Stability against breakup of a negative biexciton with hole mass 1 and electron mass 12 in a plane

Five point charges move in a continuous plane, with H = Σ pᵢ²/2mᵢ + Σᵢ<ⱼ qᵢqⱼ/rᵢⱼ and ħ = 1. Particles 1 to 5 have charges −1, −1, −1, +1, +1 and masses 12, 12, 12, 1, 1. E is the bottom of the spectrum, at zero total momentum. No exclusion principle is imposed, as if identical particles were bosons or all had different internal states. Labels such as 14 name groups of particles. Is there a bound state, and by how much?

All bounds are rounded outwards (lower ones down, upper ones up). Percentages come from the printed numbers and, except the first trial function's, are rounded down.

By the HVZ theorem the continuum starts at the lowest breakup into two fragments. A trial energy proves binding only against lower bounds on those. A fragment with no attraction counts as 0, and a pair with attraction −g/r and ν = 1/mᵢ + 1/mⱼ has −2g²/ν. Triples are bounded below by a verified local energy (Barta) or by their pairs, and quadruples by a splitting into triples. Upper bounds come from Gaussians or from their own breakups. Rounded outwards:
14, 15, 24, 25, 34, 35: g = 1, ν = 13/12, energy [−1.8462, −1.8461]
124, 125, 134, 135, 234, 235: [−2.2765, −2.2631], at least 22% below its pair 14
145, 245, 345: [−2.0758, −2.0616], at least 11% below its pair 14
1234, 1235: [−3.2364, −2.2631]
1245, 1345, 2345: [−5.3815, −4.3272]

The breakups, up to symmetry, are:
fragments | their charges | energy
1245 + 3 | 0, −1 | [−5.3815, −4.3272]
124 + 35 | −1, 0 | [−4.1227, −4.1092]
1234 + 5 | −2, +1 | [−3.2364, −2.2631]
145 + 23 | +1, −2 | [−2.0758, −2.0616]
123 + 45 | −3, +2 | 0
The lowest is 1245 + 3.

A first trial function is exp(−Σ aᵢⱼrᵢⱼ²), with a₁₄ = a₁₅ = a₂₄ = a₂₅ = a₃₄ = a₃₅ = 0.36 and the rest zero. Its kinetic energy is Σaν ≈ (6 × 0.36 × 13/12) ≈ 2.34. Each ⟨1/r⟩ is √(2π/Ω), where Ω is the pair's resistance in a network of conductances aᵢⱼ: Ω₁₂ = Ω₁₃ = Ω₂₃ = 2.778, Ω₁₄ = Ω₁₅ = Ω₂₄ = Ω₂₅ = Ω₃₄ = Ω₃₅ = 1.852, Ω₄₅ = 1.852. The potential energy is 3 × 1.504 − 6 × 1.842 + 1.842 ≈ −4.70. The total, about −2.36, is 56% short of −5.3815.

Sums of such Gaussians, symmetrized and with every aᵢⱼ locally optimized as a random search adds terms, under a growing cap on their widths, give in ball arithmetic the upper bounds U. Margins are relative, and rounded down.
Gaussians | U | margin below −5.3815 | below −4.3272 (no proof) | seconds
1 | −3.79 | −29.6% | −12.5% | 0.04
4 | −4.76 | −11.6% | 10.0% | 0.1
12 | −5.00 | −7.09% | 15.5% | 1
35 | −5.0641 | −5.90% | 17.0% | 3.2
100 | −5.0726 | −5.75% | 17.2% | 12
300 | −5.0735 | −5.73% | 17.2% | 77

The best U is 0.75 below the fragments' own upper bound, but two upper bounds prove nothing. Binding stays unproved until 1245 + 3 can be shown to lie above −5.0735. A separate splitting of H into triples gives E ≥ −8.194, so the binding energy is at most 3.87.

In the last trial state (⟨1/r⟩ is rounded so as to raise the energy, and ⟨r⟩ is uncertified):
pairs | qᵢqⱼ | ⟨1/r⟩ | ⟨r⟩ | ⟨r⟩ of the pair alone
12, 13, 23 | +1 | 1.6067 | 0.789 | –
14, 15, 24, 25, 34, 35 | −1 | 2.8090 | 0.675 | 0.542
45 | +1 | 1.8871 | 0.821 | –